Order of two Bloch levels at M in a hexagonal lattice with space group P31c

A particle in the infinite continuum has H = −∇² + V, with

V = C₁ − 0.4 C₂
C₁ = [sin x − sin y − sin(x − y)] sin z
C₂ = sin(2x − y + 2z) − sin(x − 2y − 2z) − sin(x + y − 2z)

The coordinates are the phases bᵢ·r of the cell's reciprocal basis, so ∇² = ∂x² + ∂x∂y + ∂y² + 0.5∂z², with energies in units of ħ²b₁²/2m. Reciprocal vectors G = (h, j, l) have integer entries, and |G|² = h² + hj + j² + 0.5l².

At Bloch vector k = (1/2, 0, 0), sector A is odd under (x, y, z) → (−x, −x + y, z + π). Sector B is even under (−x, −x + y, z + π). Bound their lowest levels, E_A and E_B, and Δ = E_B − E_A.

Bounds and percentage ranges are rounded outwards (lower limits down, upper ones up), and each term in a sum's upper bound is rounded up. Percentages, and bounds on Δ for this V, come from the printed numbers.

Term by term V ≥ −(1×3 + 0.4×3) = −4.2, and subdividing the cell proves V ≥ v = −3.3.

Sector A has symmetrized waves of kinetic energy 0.25, 0.75, 0.75, …, of which ten are needed.

function | kinetic energy t | mean square
f₁ = sin(x/2) | 0.25 | 1/2
f₂ = cos(x/2) sin z | 0.75 | 1/4
f₃ = sin(x/2 − y + z) | 1.25 | 1/2
f₄ = sin(x/2 − y − z) | 1.25 | 1/2
f₅ = sin(3x/2 − y + z) − sin(x/2 + y − z) | 2.25 | 1
f₆ = sin(3x/2 − y − z) − sin(x/2 + y + z) | 2.25 | 1
f₇ = cos(3x/2) sin z | 2.75 | 1/4
f₈ = cos(3x/2 − y + 2z) − cos(x/2 + y − 2z) | 3.75 | 1
f₉ = cos(3x/2 − 2y − 2z) − cos(x/2 − 2y − 2z) | 5.25 | 1
f₁₀ = cos(5x/2 − y + 2z) − cos(3x/2 + y − 2z) | 6.75 | 1

C₁f₁ = (1/2) f₂ − (1/2) f₃ + (1/2) f₄ + (1/4) f₅ − (1/4) f₆ − (1/2) f₇
C₂f₁ = (1/2) f₈ + (1/2) f₉ − (1/2) f₁₀
Vf₁ = 0.5 f₂ − 0.5 f₃ + 0.5 f₄ + 0.25 f₅ − 0.25 f₆ − 0.5 f₇ − 0.2 f₈ − 0.2 f₉ + 0.2 f₁₀

So f₁ has energy θ = 0.25, and squared couplings (after normalization) w₂ = 0.5²/2 = 0.125, w₃ = 0.5² = 0.25, w₄ = 0.5² = 0.25, w₅ = 0.25²×2 = 0.125, w₆ = 0.25²×2 = 0.125, w₇ = 0.5²/2 = 0.125, w₈ = 0.2²×2 = 0.08, w₉ = 0.2²×2 = 0.08 and w₁₀ = 0.2²×2 = 0.08. Orthogonal to f₁, H ≥ t + v ≥ 0.75 − 3.3 = −2.55. By the Schur complement, any E below −2.55 with Σ w/(t + v − E) ≤ θ − E is a lower bound. At E = −2.63 the sum is 0.125/0.08 + 0.5/0.58 + 0.25/1.58 + 0.125/2.08 + 0.08/3.08 + 0.08/4.58 + 0.08/6.08 ≤ 1.563 + 0.863 + 0.159 + 0.061 + 0.026 + 0.018 + 0.014 = 2.704, and θ − E = 2.88, so E_A ≥ −2.63. Temple's inequality gives nothing from f₁, since −2.55, the bound on the sector's second level, doesn't exceed θ. V averages 0 in f₂, so f₁ + u f₂ has energy (0.25 + 0.5 u + 0.375 u²)/(1 + 0.5 u²), and u = −0.73 gives E_A ≤ 0.07.

Sector B starts at t = 0.25, 0.75, 0.75, …, of which eight are needed.

function | t | mean square
g₁ = cos(x/2) | 0.25 | 1/2
g₂ = sin(x/2) sin z | 0.75 | 1/4
g₃ = cos(3x/2 − y + z) − cos(x/2 + y − z) | 2.25 | 1
g₄ = cos(3x/2 − y − z) − cos(x/2 + y + z) | 2.25 | 1
g₅ = sin(3x/2) sin z | 2.75 | 1/4
g₆ = sin(3x/2 − y + 2z) − sin(x/2 + y − 2z) | 3.75 | 1
g₇ = sin(3x/2 − 2y − 2z) + sin(x/2 − 2y − 2z) | 5.25 | 1
g₈ = sin(5x/2 − y + 2z) − sin(3x/2 + y − 2z) | 6.75 | 1

C₁g₁ = (1/2) g₂ + (1/4) g₃ − (1/4) g₄ + (1/2) g₅
C₂g₁ = (1/2) g₆ − (1/2) g₇ + (1/2) g₈
Vg₁ = 0.5 g₂ + 0.25 g₃ − 0.25 g₄ + 0.5 g₅ − 0.2 g₆ + 0.2 g₇ − 0.2 g₈

Here θ = 0.25, and w₂ = 0.5²/2 = 0.125, w₃ = 0.25²×2 = 0.125, w₄ = 0.25²×2 = 0.125, w₅ = 0.5²/2 = 0.125, w₆ = 0.2²×2 = 0.08, w₇ = 0.2²×2 = 0.08 and w₈ = 0.2²×2 = 0.08. E must stay below 0.75 − 3.3 = −2.55. At E = −2.6 the sum is 0.125/0.05 + 0.25/1.55 + 0.125/2.05 + 0.08/3.05 + 0.08/4.55 + 0.08/6.05 ≤ 2.500 + 0.162 + 0.061 + 0.027 + 0.018 + 0.014 = 2.782, and θ − E = 2.85, so E_B ≥ −2.6. Temple fails, as −2.55 ≤ θ. V averages 0 in g₂, so g₁ + u g₂ has energy (0.25 + 0.5 u + 0.375 u²)/(1 + 0.5 u²), and u = −0.73 gives E_B ≤ 0.07.

So far −2.67 ≤ Δ ≤ 2.7, which leaves the order open. Now let P project on a sector's n functions of least kinetic energy, listed above or not. Ritz's upper bound ignores the rest. Schur's lower bound keeps the couplings to them, but lowers V to −3.3 among them. Aronszajn's lowers W = V + 3.3 ≥ 0 to WP(PWP)⁻¹PW, and also bounds the second level, which Temple's inequality needs.

sector | n | Ritz (upper) | Schur | Aronszajn | Temple | (upper − best lower)/splitting | time
A | 1 | 0.25 | −2.63 | −2.56 | no bound | 9082% | 5 ms
A | 3 | 0.07 | −2.29 | −2.12 | no bound | 7078% | 5 ms
A | 7 | −0.22 | −1.84 | −1.62 | no bound | 4525% | 5 ms
A | 16 | −0.40 | −1.09 | −0.95 | no bound | 1778% | 7 ms
A | 48 | −0.563 | −0.616 | −0.610 | −0.773 | 152% | 19 ms
A | 111 | −0.5924 | −0.5957 | −0.5955 | −0.6197 | 10% | 60 ms
A | 172 | −0.59442 | −0.59498 | −0.59496 | −0.60083 | 1.7% | 0.1 s
B | 1 | 0.25 | −2.60 | −2.56 | no bound | 9082% | 4 ms
B | 5 | −0.13 | −1.74 | −1.61 | no bound | 4783% | 5 ms
B | 14 | −0.37 | −1.08 | −0.93 | no bound | 1810% | 7 ms
B | 32 | −0.508 | −0.614 | −0.597 | −0.997 | 288% | 12 ms
B | 75 | −0.555 | −0.568 | −0.567 | −0.663 | 39% | 35 ms
B | 168 | −0.56345 | −0.56407 | −0.56405 | −0.57331 | 1.9% | 0.1 s

Hence 0.03037 ≤ Δ ≤ 0.03151, and A is lower. The table's percentages take the splitting as 0.03094. Among all the levels at this k (uncertified), E_A is band 1 and E_B is band 2.

First-order perturbation theory gives Δ = 0, missing the splitting. Second order gives 0.25 − 0.125/0.5 − 0.5/1 − 0.25/2 − 0.125/2.5 − 0.08/3.5 − 0.08/5 − 0.08/6.5 ≈ −0.7262 for A, which is provably too low, by 416% to 434% of |Δ|. For B it gives 0.25 − 0.125/0.5 − 0.25/2 − 0.125/2.5 − 0.08/3.5 − 0.08/5 − 0.08/6.5 ≈ −0.2262, which is provably too high, by 1070% to 1113% of |Δ|.

With λV in place of V, the two unrounded second-order sums predict Δ ≈ 0.5 λ².

λ | predicted | certified Δ
−1 | 0.500 | [0.0303, 0.0316]
0.25 | 0.0313 | [0.0271, 0.0272]
0.5 | 0.125 | [0.0602, 0.0604]
1 | 0.500 | [0.0303, 0.0316]
2 | 2.00 | [−0.007, 0.015]
4 | 8.00 | [−0.17, 0.17]